TM gap above band 6 of a hexagonal photonic crystal of round rods, with plane group p6

Light in the plane of an infinite crystal obeys −∇²E = (2πν)² εE, for the field perpendicular to the plane, where ν is 1 over the vacuum wavelength. The cell is spanned by two unit vectors 120° apart. With centres in fractional coordinates, ε = 16 in discs of radius 0.09 centred at (0.15, 0.65), (0.35, 1/2), (1/2, 0.15), (1/2, 0.85), (0.65, 1/2) and (0.85, 0.35); and ε = 1 elsewhere. Bound max ν₆(k) and min ν₇(k) over the Brillouin zone.

Bounds, including that on |k|, are rounded outwards (lower ones down, upper ones up). So are the percentages that bound gap/midgap, which come from the printed bounds on ν.

Wave vectors are listed in the reciprocal basis, so exp(2πi G·r) is periodic for integers G = (h, j), and |G|² = (4/3)[h² + hj + j²]. The discs fill f = 6×π×0.09²/(√3/2) ≈ 0.1763 of the cell. So ε has mean 3.645 and Fourier coefficients 15 × f F S, where F = 2J₁(x)/x at x = 2π|G| × radius, and S is the mean of exp(−2πi G·r) over the centres. These are the first few, with each entry calculated from unrounded values:

G | G² | x | F | S | coefficient
(1, 0) | 4/3 | 0.65 | 0.948 | −0.333 | −0.835
(1, 1) | 4 | 1.13 | 0.848 | 0.103 | 0.231
(2, 0) | 16/3 | 1.31 | 0.801 | 0.127 | 0.270
(1, 2) | 28/3 | 1.73 | 0.671 | −0.410 | −0.727
(2, 1) | 28/3 | 1.73 | 0.671 | 0.616 | 1.092
(3, 0) | 12 | 1.96 | 0.591 | −0.333 | −0.521
(2, 2) | 16 | 2.26 | 0.483 | −0.476 | −0.608

Write [g] for a function's matrix in the kept plane waves. Ritz's method, with [ε], gives upper bounds. By Cauchy–Schwarz, multiplication by a positive g is at least the operator that is [1/g]⁻¹ on those waves and 0 on the rest. Apply that to g = c − ε, with a constant c > 16. The omitted waves then decouple and see ε = c. So replacing [ε] by c − [1/g]⁻¹ gives lower bounds, so long as each omitted wave has |k + G|² ≥ cν².

Symmetry and time reversal leave 1/6 of the zone, a triangle with corners Γ = (0, 0), K′ = (2/3, −1/3) and K = (1/3, 1/3). There |k| ≤ 0.667, so c = (least omitted |G| − 0.667)²/0.92², rounded down, serves up to ν = 0.92. Where a coarse search puts the edges:

waves | next G² | c | ν₆ at (1/4, 1/4) | ν₇ at K′ | time
13 | 16/3 | 3.18 | ≤ 0.704, no lower bound | ≤ 0.958, no lower bound | 2 ms
43 | 52/3 | 14.4 | ≤ 0.596, no lower bound | ≤ 0.870, no lower bound | 4 ms
121 | 48 | 46.3 | [0.5718, 0.5817] | [0.824, 0.840] | 22 ms
349 | 388/3 | 135 | [0.5793, 0.5811] | [0.8338, 0.8364] | 0.2 s

With 349 waves, the symmetry points and corners have:

k | vacuum ν² | ν₆ | ν₇
Γ | 0, 4/3 (×6) | [0.563, 0.566] | [0.854, 0.857]
M = (1/2, 0) | 1/3 (×2), 1 (×2), 7/3 (×4) | [0.578, 0.581] | [0.840, 0.843]
K′ | 4/9 (×3), 16/9 (×3), 28/9 (×6) | [0.576, 0.579] | [0.833, 0.837]

The quadratic form is convex in k. So on a triangle, the top Ritz value in the centre's six lowest states is greatest at a corner, and bounds ν₆ from above. Five triangles give ν₆ ≤ 0.5981:

corners | its ν there
Γ, (1/3, −1/6), (1/6, 1/6) | 0.5798, 0.5882, 0.5882
(1/6, 1/6), (1/3, −1/6), (1/3, 1/12) | 0.5836, 0.5892, 0.5843
(1/6, 1/6), (1/3, 1/12), K | 0.5849, 0.5838, 0.5890
(1/3, −1/6), (1/2, 0), K | 0.5952, 0.5851, 0.5981
(1/3, −1/6), K′, (1/2, 0) | 0.5880, 0.5878, 0.5886

For ν₇, take the lower-bound form, replace it by its tangent in k at the centre, and add a large penalty, of rank six, on its own six lowest states there. The least eigenvalue is then at most ν₇², and concave in k, so it's least at a corner. Five triangles give ν₇ ≥ 0.7913:

corners | its ν there
Γ, (1/3, −1/6), (1/6, 1/6) | 0.8336, 0.8278, 0.8271
(1/6, 1/6), (1/3, −1/6), K | 0.8401, 0.8002, 0.7913
(1/3, −1/6), (1/2, 0), (1/3, 1/12) | 0.8255, 0.8307, 0.8357
(1/3, −1/6), K′, (1/2, 0) | 0.8294, 0.8164, 0.8213
(1/3, 1/12), (1/2, 0), K | 0.8363, 0.8302, 0.8141

Now bisect the worst cell repeatedly, each half keeping its parent's bound if that is better.

triangles | max ν₆ ≤ | min ν₇ ≥ | gap/midgap ≥ | time
1 + 1 | 0.6201 | 0.7573 | 19.9% | 74 ms
5 + 5 | 0.5981 | 0.7913 | 27.8% | 0.5 s
20 + 20 | 0.5854 | 0.8290 | 34.4% | 1.9 s
80 + 80 | 0.5818 | 0.8338 | 35.6% | 7.3 s
240 + 80 | 0.5814 | 0.8338 | 35.6% | 11 s

So 0.5814 < ν < 0.8338 has no TM mode. Conversely ν₆ ≥ 0.5793 at (1/2, −1/4) and ν₇ ≤ 0.8364 at K, which encloses both edges and limits the ratio to 36.4%. Before rounding, the cutoff's uncertainty in those two levels makes up 94% of the enclosures' combined width. Those two Ritz states hold 95% and 50% of their electric energy where ε = 16.

TE modes fill this gap: band 2 runs from below 0.517 at M = (1/2, 0) to above 0.799 at Γ and band 3 runs from below 0.58 at K′ to above 0.843 at Γ.

With 151 waves and other sizes:

radius | max ν₆ | min ν₇
0.075 | [0.622, 0.644] | [0.875, 0.889]
0.085 | [0.582, 0.601] | [0.842, 0.858]
0.095 | [0.550, 0.567] | [0.796, 0.816]
0.105 | [0.525, 0.540] | [0.743, 0.764]

Raising ε anywhere lowers every frequency, so 0.644 < ν < 0.743 stays free of TM modes even if each radius errs independently by up to 0.015.